Confining the equilibrium size of ²Σu⁺ in three electrons on three charges 3/2 (line)

Three electrons move in the continuum around fixed point charges: X(1), X(2) and X(3) lie on a line in that order, with spacing R. In atomic units Ĥ = h₁ + h₂ + h₃ + 1/r₁₂ + 1/r₁₃ + 1/r₂₃ + C/R, with h = −∇²/2 − (3/2)/r_X(1) − (3/2)/r_X(2) − (3/2)/r_X(3). Here C/R is the centres' exact repulsion, so C is 2·(9/4)/1 + (9/4)/2 = 5.625. The point group is D∞h, of whose rotations about the z axis only multiples of 45° are used to sort the states. E(R) is the lowest level in ²Σu⁺ (transforming like z). Where is its minimum, with the shape held fixed?

Bounds are rounded outwards (lower ones down, upper ones up), and each chord's constant term comes from its rounded slope. Gaps and the percentage come from the printed numbers, and the gaps are rounded up.

At each size, h is replaced by certified lower bounds on its levels, and 1/r₁₂ by the smaller (Q r₁₂ Q)⁻¹ on a set Q of orbital pairs. That is Bazley's lower bound on E, and it also gives a ρ below the next level. A normalized ψ of K correlated Gaussians gives the upper bound λ, with residual r = (Ĥ − λ)ψ. For a shift c that makes Ĥ + c positive, (Ĥ − E)(Ĥ − ρ)/(Ĥ + c) ≥ 0. This weighted form of Temple's inequality puts E within the gap μ(ρ + c)/(ρ − λ) of λ, for a certified μ ≥ ⟨r|(Ĥ + c)⁻¹|r⟩, rounded up far enough to cover the rounding of λ. An uncertified scan with a small basis locates the well and guides the choice of sizes. At R = 1.72, where ρ = −2.362 and c = 10.63:

K | λ | weighted gap
16 | −3.248 | 0.0434·8.268/0.886 ≤ 0.406
32 | −3.264 | 0.0138·8.268/0.902 ≤ 0.127
64 | −3.2692 | 0.00361·8.268/0.9072 ≤ 0.0330
128 | −3.27049 | 0.000789·8.268/0.90849 ≤ 0.00719
256 | −3.27076 | 0.000170·8.268/0.90876 ≤ 0.00155

The well's lowest upper bound is U = −3.27076, at R = 1.72. Other sizes, each with its own c, can do with fewer Gaussians where they lie well above that:

R | Bazley | ρ | K | λ | weighted gap | best lower bound L | seconds
0.6 | −1.2998 | −0.464 | 16 | −1.175 | 0.0401·14.861/0.711 ≤ 0.839 | −1.2998 | 12
1.2 | −3.1913 | −2.199 | 128 | −3.13047 | 0.000619·10.614/0.93147 ≤ 0.00706 | −3.13753 | 57
1.51 | −3.3061 | −2.315 | 256 | −3.25646 | 0.000158·8.46/0.94146 ≤ 0.00142 | −3.25788 | 180
1.62 | −3.3120 | −2.344 | 256 | −3.26800 | 0.000168·8.384/0.92400 ≤ 0.00153 | −3.26953 | 200
1.72 | −3.3106 | −2.362 | 256 | −3.27076 | 0.000170·8.268/0.90876 ≤ 0.00155 | −3.27231 | 190
1.83 | −3.3045 | −2.428 | 256 | −3.26821 | 0.000167·8.099/0.84021 ≤ 0.00161 | −3.26982 | 190
1.94 | −3.3119 | −2.520 | 256 | −3.26200 | 0.000171·7.881/0.74200 ≤ 0.00182 | −3.26382 | 180
2.2 | −3.2677 | −2.617 | 256 | −3.24149 | 0.000165·7.827/0.62449 ≤ 0.00207 | −3.24356 | 180
2.7 | −3.2372 | −2.761 | 256 | −3.21009 | 0.000144·7.856/0.44909 ≤ 0.00252 | −3.21261 | 180
2.8 | −3.2314 | −2.774 | 256 | −3.20701 | 0.000133·7.618/0.43301 ≤ 0.00234 | −3.20935 | 170
3 | −3.2245 | −2.794 | 256 | −3.20404 | 0.000106·7.731/0.41004 ≤ 0.00200 | −3.20604 | 170
3.2 | −3.2212 | −2.805 | 256 | −3.20459 | 8.50×10⁻⁵·7.838/0.39959 ≤ 0.00167 | −3.20626 | 180
3.4 | −3.2154 | −2.793 | 128 | −3.20751 | 0.000385·7.953/0.41451 ≤ 0.00739 | −3.21490 | 51
4.2 | −3.2345 | −2.786 | 128 | −3.22951 | 0.000185·8.275/0.44351 ≤ 0.00346 | −3.23297 | 48

Scaling lengths by R turns R²Ĥ into a kinetic energy plus R times a fixed potential, so R²E is concave and lies above its chords. Between sizes a and b, R²(E − U) is therefore at least its own chord less |U|(R − a)(b − R). Give each size with L > U the reach w = R√((L − U)/|U|), rounded down. By Cauchy–Schwarz, E stays above U between two sizes whose reaches add up to more than the step between them:

R | L − U | w | w + next w, against the step
0.6 | 1.97096 | 0.465 | 0.707 > 0.6
1.2 | 0.13323 | 0.242 | 0.3367 > 0.31
1.51 | 0.01288 | 0.0947 | 0.1261 > 0.11
1.62 | 0.00123 | 0.0314 | —
1.72 | −0.00155 | no reach | —
1.83 | 0.00094 | 0.031 | 0.1203 > 0.11
1.94 | 0.00694 | 0.0893 | 0.2893 > 0.26
2.2 | 0.02720 | 0.2 | 0.56 > 0.5
2.7 | 0.05815 | 0.36 | 0.743 > 0.1
2.8 | 0.06141 | 0.383 | 0.805 > 0.2
3 | 0.06472 | 0.422 | 0.871 > 0.2
3.2 | 0.06450 | 0.449 | 0.893 > 0.2
3.4 | 0.05586 | 0.444 | 0.895 > 0.8
4.2 | 0.03779 | 0.451 | —

For small R, uniting the centres and dropping the electrons' repulsion (1s² 2s, charge 9/2) gives E ≥ −22.78125 + 5.625/R, which is at least 5.34 up to R = 0.2. Its reach there is 0.324, and 0.789 > 0.4 joins it to R = 0.6. Over R ≤ 4.2, then, E is lowest between R = 1.62 and 1.83 (±6.1%), which proves a local minimum. The chords there, rounded down to R²E ≥ 9.24346 − 11.00248R and 10.16954 − 11.54090R, keep E above −3.2741 and −3.2743, so that minimum is in [−3.2743, −3.27076]. E is at least −3.20604 at R = 3 and down to −3.22951 or less at 4.2, so a barrier separates the well from the latter size. Scaling a trial function of kinetic energy T from its own size a gives E(R) ≤ T(a/R)² + (λ − T)(a/R). That is weakest between R = 3.4 and 4.2, where T = 3.2758 and 3.3528, and keeps E below −3.178 all the way. So the barrier is between 0.06472 and 0.0963 high. The minimum is at least 0.1007 above separated centres with one 1s electron on a charge 3/2, one 1s electron on another charge 3/2 and one 1s electron on another charge 3/2 (−9/8 − 9/8 − 9/8 = −3.375). Bazley's bounds alone first exceed U at R = 1.2 and 2.2, going outwards.